Classical Heisenberg spins on the zincblende lattice, with J₁, J₂ and J₂′

The infinite zincblende lattice has sites (0,0,0) of type A and (1,1,1) of type B, repeated with periods (2,2,0), (2,0,2) and (0,2,2), with metric R² = x² + y² + z². Each site has a classical unit vector S in three dimensions, and H = Σ J Sᵢ·Sⱼ, counting each pair once, with couplings labelled by symmetry class.

class | R² | example | pairs per site
1 | 3 | (0,0,0) to (1,1,1), A–B | 2
2 | 8 | (0,0,0) to (2,2,0), A–A | 3
2′ | 8 | (−1,−1,1) to (1,1,1), B–B | 3

Bound the ground-state energy per site, E₀, for (J₁, J₂, J₂′) = (−20, 11, 14), (20, −6, 5), (−2, 1, 1) and (4, 1, 1).

Decimal bounds are rounded outwards (lower ones down, upper ones up). Gaps come from the printed bounds.

The Luttinger–Tisza method relaxes |S| = 1 on every site to ⟨|S|²⟩ = 1 on average. The energy is then a quadratic form in Fourier modes, so E₀ ≥ min λ(k), where λ is the lowest eigenvalue of Λ = ½ Σ J e^(ik·r), summed over the separations r from one sublattice to another. Here k·r = ux + vy + wz, and the sublattices are those of (0,0,0) and (1,1,1). The nonzero upper entries are
Λ₁₁ = 2J₂(cos 2u cos 2v + cos 2u cos 2w + cos 2v cos 2w)
Λ₁₂ = 2J₁(cos u cos v cos w − i sin u sin v sin w)
Λ₂₂ = 2J₂′(cos 2u cos 2v + cos 2u cos 2w + cos 2v cos 2w)

Symmetric points of the zone, with some exact eigenvalues, are:
k₁ = (0°, 0°, 0°)
k₂ = (90°, 0°, 0°): −2J₂′, −2J₂
k₃ = (90°, 45°, 0°): −2J₂′, −2J₂
k₄ = (45°, 45°, 45°): −J₁, J₁

For (−20, 11, 14), in terms of each class's mean C = ⟨Sᵢ·Sⱼ⟩, the energy per site is E = −40C₁ + 33C₂ + 42C₂′ ≥ −115. A squared sum of the spins a, b, c, … of a cluster is never negative, and averaging it over the cluster's symmetry images constrains these means. Brackets give the classes of its pairs. Elaborate squares can do better than simple ones, but are listed only where they match the best bound from λ.
On the centred tetrahedron a (1,−1,−1), b (−1,1,−1), c (0,0,0), d (−1,−1,1), e (1,1,1) [ac, bc, cd, ce in class 1; ab, ad, ae, bd, be, de in 2′], L₁ = ⟨|a + b − c + d + e|²⟩ = 5 − 8C₁ + 12C₂′ ≥ 0.
On the centred tetrahedron a (0,0,0), b (2,2,0), c (1,1,1), d (2,0,2), e (0,2,2) [ac, bc, cd, ce in 1; ab, ad, ae, bd, be, de in 2], L₂ = ⟨|a + b − c + d + e|²⟩ = 5 − 8C₁ + 12C₂ ≥ 0.
On the regular tetrahedron a (0,0,0), b (−2,2,0), c (−2,0,2), d (0,2,2) [all pairs in class 2], ⟨|a + b + c + d|²⟩ = 4 + 12C₂, so L₃ = 1 + 3C₂ ≥ 0. So E + 30 = (7/2)L₁ + (3/2)L₂ + 5L₃ ≥ 0.
In floating point, λ = 34, −28, −28, −20 at the symmetric points. The least found is −29.4189, at k = (82.9°, 22.9°, 22.5°). A grid of N steps along each reciprocal period misses at most B(2π/N)²/8, where B sums bounds on Λ's second derivatives in those phases. With B = 297/2, the grids N = 8, 64 (refined only where needed, in interval arithmetic) have the least λ = −29.4095, −29.4189, and so prove E₀ ≥ −40.9, −29.60, in 1 s. The eigenvector there would need |S|² = (0.66, 1.34) on the sublattices.
Lyons and Kaplan fix ⟨|S|²⟩ on each type of site, so a shift of Λ’s diagonal that sums to zero costs unit spins nothing. Adding −63/25 on A and 63/25 on B lifts the least λ to −29, at k = (81.5°, 23.7°, 23.3°). With B = 297/2, the grid N = 64 has the least λ = −29.0000, and so proves E₀ ≥ −29.18, in 1 s.
Coplanar spins at azimuth k·r + φ on the site at r (one φ for each sublattice), with k = (0°, 0°, 78.5°), φ = (0°, 0°), all at polar angle 90° (as whenever none is given), have C = (0.199368, −0.280337, −0.280337) and E ≤ −28.9999. So −29.18 ≤ E₀ ≤ −28.9999. Relative to the size of the upper bound, the gaps were 297% (bonds), 3.4% (squares), 2.1% (Luttinger–Tisza) and 0.62% (Lyons–Kaplan, all from the grid and rounding).

For (20, −6, 5), E = 40C₁ − 18C₂ + 15C₂′ ≥ −73.
On the sites of L₁, ⟨|a + b + 4c + d + e|²⟩ = 20 + 32C₁ + 12C₂′, so L₄ = 5 + 8C₁ + 3C₂′ ≥ 0. So E + 43 = 5L₄ + 18(1 − C₂) ≥ 0.
Here λ = −54.8556, −10, −10, −20 at the symmetric points. The least found is −54.8556, at k₁. That is weaker than the bound so far. The eigenvector at (0°, 0°, 0°) would need |S|² = (1.64, 0.36) on the sublattices.
Adding 33 on A and −33 on B lifts the least λ to −43, at k₁, k₂ and k₃.
Collinear spins with k = (180°, 0°, 0°), φ = (0°, 0°) have C = (−1, 1, 1) and E = −43. So E₀ = −43. The gaps were 70% (bonds) and 0 (squares).

For (−2, 1, 1), E = −4C₁ + 3C₂ + 3C₂′ ≥ −10. Better, E + 5/2 = (1/4)L₁ + (1/4)L₂ ≥ 0.
Here λ = 2, −2, −2, −2 at the symmetric points. The least found is −5/2, at k = (75°, 30°, 15°).
Coplanar spins with k = (0°, 0°, 75.5°), φ = (0°, 0°) have C = (0.250380, −0.249746, −0.249746) and E ≤ −2.4999. So −5/2 ≤ E₀ ≤ −2.4999. The gaps were 300% (bonds) and 0.0040% (squares, at the level of rounding).

For (4, 1, 1), E = 8C₁ + 3C₂ + 3C₂′ ≥ −14.
On the sites of L₂, ⟨|a + b + 2c + d + e|²⟩ = 8 + 16C₁ + 12C₂, so L₅ = 2 + 4C₁ + 3C₂ ≥ 0.
On the sites of L₁, ⟨|a + b + 2c + d + e|²⟩ = 8 + 16C₁ + 12C₂′, so L₆ = 2 + 4C₁ + 3C₂′ ≥ 0. So E + 4 = L₅ + L₆ ≥ 0.
Here λ = −2, −2, −2, −4 at the symmetric points. The least found is −4, at k₄.
Coplanar spins with k = (0°, 0°, 60°), φ = (0°, 180°) have C = (−1/2, 0, 0) and E = −4. So E₀ = −4. The gaps were 250% (bonds) and 0 (squares).